An acceptor in a spherical valence band in an exchange field

The Luttinger parameters are γ₁ = 1 and γ₂ = γ₃ = 0.2. With spin-3/2 matrices J, in effective atomic units, H = 0.75p² − 0.2(p·J)² − 0.2J_z − 1/r. Enclose E, the lowest level with F_z = L_z + J_z = 1/2 and even parity, in the 3D continuum.

Bounds are rounded outwards (lower ones down, upper ones up), and each ε up to which W ≥ 0 is proved is rounded down. Gaps and percentages come from the printed numbers.

The bands' inverse masses are 0.6 and 1.4. At p = 0 the states J_z = 3/2, 1/2, −1/2, −3/2 have energies −0.3, −0.1, 0.1 and 0.3, so the lowest edge is E₀ = −0.3. The kinetic energy is ½p·Gp for a 12×12 matrix G, whose symmetric choice has eigenvalues 0.2 (×4), 1.2 (×6) and 2 (×2). The momenta commute, so 0.4iε_abc J_c can be added to G_ab for free, which makes them 0.6 (×10) and 3 (×2).

The kinetic energy is at least 0.3p², and the sector's lowest Coulomb level has n = 1, so E ≥ −1/(2·0.6·1²) − 0.3 ≥ −1.1334. From above, the trial function e^(−λr) with nℓ, m, spin = 1s, 0, 1/2 has ⟨H⟩ = 0.5λ² − λ − 0.1, and λ = 1 gives E ≤ −0.6.

To prove E ≥ ε, show that H − ε has no negative eigenvalue. For a share t of the kinetic energy, write H − ε = [t(p² + λ²)/2 − 1/r] + W. The bracket is diagonal in the Sturmians, which are Coulomb functions with the common exponent λ and ⟨1/r⟩ = 1. Its entries are tλn − 1, with n = radial nodes + ℓ + 1, so only the first few are negative. W is a sum of squares ‖Xψ‖². Projecting each Xψ on a few Sturmians can only lower it, and leaves a finite matrix (Bazley–Fox).

Take t = 0.59, λ = 1.45 and ε = −0.9203, so that W = ½p·(G − 0.59)p + diag(0.0000625, 0.2000625, 0.4000625, 0.6000625). Drop the last term, which is positive. Let c₁ to c₇ be ψ's coefficients on (nℓ, m, spin) = (1s, 0, 1/2), (2s, 0, 1/2), (3s, 0, 1/2), (3d, 2, −3/2), (3d, 1, −1/2), (3d, 0, 1/2), (3d, −1, 3/2). The bracket is nonnegative on all others, and on these it gives
  −0.1445c₁² + 0.711c₂² + 1.5665c₃² + 1.5665c₄² + 1.5665c₅² + 1.5665c₆² + 1.5665c₇².
Projected on n ≤ 2, the term in p·(G − t)p adds
  0.2229(c₁ − (√3/3)c₃ + (80√3/123)c₄ − (40√6/123)c₆ + (80√3/123)c₇)²
  + 0.5943(c₄ − 0.8452c₅ + 0.6817c₆ − 0.4760c₇)²
  + 0.01773(c₅ − 0.7211c₆ + 0.6784c₇)²
  + 0.01542(c₆ − 0.5534c₇)²
  + 0.01175(c₇)².
The sum has the diagonal 0.0784, 0.711, 1.64, 2.44, 2.01, 2.01, 2.01. Eliminating c₇ down to c₁ gives the pivots 2.01, 1.93, 1.93, 2.31, 1.62, 0.711, 0.0049. With no negative pivots, E ≥ −0.9203.

Now every square is projected on n ≤ N + 1 and ℓ ≤ max ℓ + 1. The upper bound is Rayleigh–Ritz's on n ≤ N, with its own λ, and both are checked in interval arithmetic.
N | max ℓ | functions | λ | t | lower | upper | gap/binding | seconds, given λ
1 | 0 | 1 | 1.2 | 0.59 | −0.772 | −0.600 | 0.45 | 0.08
2 | 1 | 2 | 1.2 | 0.57 | −0.721 | −0.600 | 0.31 | 0.09
3 | 2 | 7 | 1.2 | 0.55 | −0.704 | −0.6777 | 0.068 | 0.09
5 | 4 | 21 | 1.2 | 0.54 | −0.6914 | −0.6836 | 0.020 | 0.1
7 | 5 | 39 | 1.2 | 0.53 | −0.6879 | −0.68435 | 0.0092 | 0.1
10 | 6 | 82 | 1.2 | 0.53 | −0.6860 | −0.68455 | 0.0038 | 0.1
14 | 7 | 134 | 1.2 | 0.53 | −0.68518 | −0.684613 | 0.0015 | 0.2
20 | 8 | 260 | 1.2 | 0.53 | −0.68484 | −0.684624 | 5.6e-4 | 0.4
28 | 10 | 468 | 1.2 | 0.53 | −0.684709 | −0.684626 | 2.2e-4 | 0.9
34 | 12 | 682 | 1.2 | 0.53 | −0.684675 | −0.684626 | 1.3e-4 | 1
The binding energy obeys 0.384626 ≤ E₀ − E ≤ 0.384675, and relative gaps use its lower end. The earlier lower bounds fall short of the best upper one by 117% (heaviest mass) and 61% (the worked projection).

Keeping only the lowest angular momenta, at N = 20 and the same λ, with t searched afresh:
max ℓ | its weight in ψ at N = 34 (uncertified) | lower | upper
0 | 0.9251 | −0.707 | −0.599
2 | 0.0748 | −0.68487 | −0.68449
4 | 9.8e-5 | −0.68484 | −0.684624
6 | 2.0e-8 | −0.68484 | −0.684624

At N = 20 and λ = 1.2, a small t leaves more Sturmians with tλn < 1, and a large t makes W ≥ 0 fail sooner:
t | 1/(tλ) | W ≥ 0 is proved up to ε = | lower
0.05 | 16.7 | −0.3360 | none found
0.1 | 8.33 | −0.3720 | −0.6899
0.3 | 2.78 | −0.5160 | −0.68537
0.53 | 1.57 | −0.6816 | −0.68484
0.56 | 1.49 | −0.7032 | −0.7033

The best Ritz function's moments (uncertified), with the first trial's in brackets, are ⟨1/r⟩ ≈ 1.16 (1.00), ⟨r⟩ ≈ 1.33 (1.50), ⟨p²⟩ ≈ 1.56 (1.00), ⟨J_z⟩ ≈ 0.518 (0.500) and ⟨J_z²⟩ ≈ 0.376 (0.250).

Other levels, bounded the same way:
sector | level | lower | upper | level − E ≥ | ≤
F_z = 3/2, even | 1 | −0.87291 | −0.87286 | −0.18829 | −0.18818
F_z = 3/2, odd | 1 | −0.46959 | −0.46958 | 0.21503 | 0.21510
F_z = 1/2, odd | 1 | −0.43232 | −0.43230 | 0.25230 | 0.25238

Varying the coefficient of −J_z:
coefficient of −J_z | E₀ | binding at least | at most
0 | 0 | 0.58540 | 0.58546
0.1 | −0.15 | 0.48389 | 0.48396
0.2 | −0.3 | 0.38462 | 0.38468
0.4 | −0.6 | 0.19474 | 0.19495
0.8 | −1.2 | 0.06320 | 0.06322